(s + p)⊗t₁ᵤ pseudo-Jahn–Teller model with a state-dependent frequency: bounds on ⟨σz⟩

A level |s⟩ (σz = −1) and three degenerate levels |i⟩ (σz = +1) are mixed by three degenerate vibrations aᵢ. Their number of quanta, N = Σaᵢ†aᵢ, has no cut-off, and in units of one quantum
H = N + 0.5σz + 0.5σzN + 0.2Σᵢ(|s⟩⟨i| + |i⟩⟨s|)(aᵢ + aᵢ†).
Enclose ⟨σz⟩ in the lowest of the states that H connects to |s⟩ with no quanta.

Bounds are rounded outwards (lower ones down, upper ones up), and pivots are rounded down. Widths come from the printed numbers.

Rotations and reflections leave one state for each N: (Σaᵢ†²)ʲ on the starting state for N = 2j, and Σaᵢ†|i⟩⟨s| on that for N = 2j+1. Raising an |s⟩ state gives Σaᵢaᵢ† = N + 3 as the squared norm, and lowering it gives N. In this chain d(n) = ⟨n|H|n⟩ and β(n) = ⟨n−1|H|n⟩², counting sites from 0.
d(2j) = 2j − 0.5 − 0.5(2j) = j − 0.5, β(2j) = 0.04(2j).
d(2j+1) = (2j+1) + 0.5 + 0.5(2j+1) = 3j + 2, β(2j+1) = 0.04(2j+3).
Thus d = −0.5, 2, 0.5, 5, 1.5, 8, 2.5, 11, … and β = 0, 0.12, 0.08, 0.2, 0.16, 0.28, 0.24, 0.36, ….

The lowest state is a trial state for H + εσz, whose lowest level therefore obeys E(ε) ≤ E(0) + ε⟨σz⟩. So E(0) is needed from above, and E(±ε) from below. The state ψ = (50, −7, 2) has Σψ² = 2553 and Σdψ² = −1250 + 98 + 2 = −1150, and the links subtract 2(350√0.12 + 14√0.08) ≥ 250.4, so ⟨H⟩ ≤ (−1150 − 250.4)/2553 ≤ −0.5485. Its own value of σz, (−2500 + 49 − 4)/2553 ≈ −0.962, is no bound.

For ε = 0.05, d(2j) = j − 0.55 and d(2j+1) = 3j + 2.05. For any weight q > 0, a link can lower the energy by at most qψ(n)² + (β/q)ψ(n−1)², by a completed square. So H ≥ diag R, with R(n) = d(n) − q(n) − β(n+1)/q(n+1) and q(0) = 0. The weights q(2j) = 0.4(2j) and q(2j+1) = 2j+3 give
R(2j) = j − 0.55 − 0.4(2j) − 0.04 = 0.2j − 0.59,
R(2j+1) = 3j + 2.05 − (2j+3) − 0.1 = j − 1.05.
Beyond site 3, R(n) ≥ R(4) = −0.19 ≥ x = −0.5969, so there the pivots of H − x, eliminated inwards by p(n) = d(n) − x − β(n+1)/p(n+1), are at least q(n). From q(4) = 1.6, rounding down:
p(3): 5.6469 − 0.16/1.6 → 5.5469
p(2): 1.0469 − 0.2/5.5469 → 1.0108
p(1): 2.6469 − 0.08/1.0108 → 2.5677
p(0): 0.0469 − 0.12/2.5677 → 0.0001
All are positive, so E(0.05) ≥ −0.5969.

For ε = −0.05, d(2j) = j − 0.45 and d(2j+1) = 3j + 1.95. The same q gives R(2j) = 0.2j − 0.49 and R(2j+1) = j − 1.15. Beyond site 3, R(n) ≥ R(4) = −0.09 ≥ x = −0.5007, and from q(4) = 1.6:
p(3): 5.4507 − 0.16/1.6 → 5.3507
p(2): 1.0507 − 0.2/5.3507 → 1.0133
p(1): 2.4507 − 0.08/1.0133 → 2.3717
p(0): 0.0507 − 0.12/2.3717 → 0.0001
So E(−0.05) ≥ −0.5007.

Hence ⟨σz⟩ ≥ (−0.5969 + 0.5485)/0.05 = −0.968 and ⟨σz⟩ ≤ (−0.5485 + 0.5007)/0.05 = −0.956. With more digits in the energies:
last site kept | ε | lower | upper | width/range of σz
1 | ±0.1 | −0.983 | −0.938 | 0.023
1 | ±0.01 | −1.15 | −0.77 | 0.19
1 | ±0.001 | −2.85 | 0.93 | 1.9
3 | ±0.1 | −0.9643 | −0.9581 | 0.0031
3 | ±0.01 | −0.96185 | −0.96104 | 4.1e-4
3 | ±0.001 | −0.9625 | −0.9604 | 0.0011
5 | ±0.1 | −0.9643 | −0.9582 | 0.0031
5 | ±0.01 | −0.96175 | −0.96114 | 3.1e-4
5 | ±0.001 | −0.961475 | −0.961414 | 3.1e-5

The curvature −E″(0) ≈ 0.060 adds about 0.060|ε| to the width at small ε, while errors in the energies are divided by |ε|. From the row with last site 5 and ε = ±0.001, −0.961475 ≤ ⟨σz⟩ ≤ −0.961414.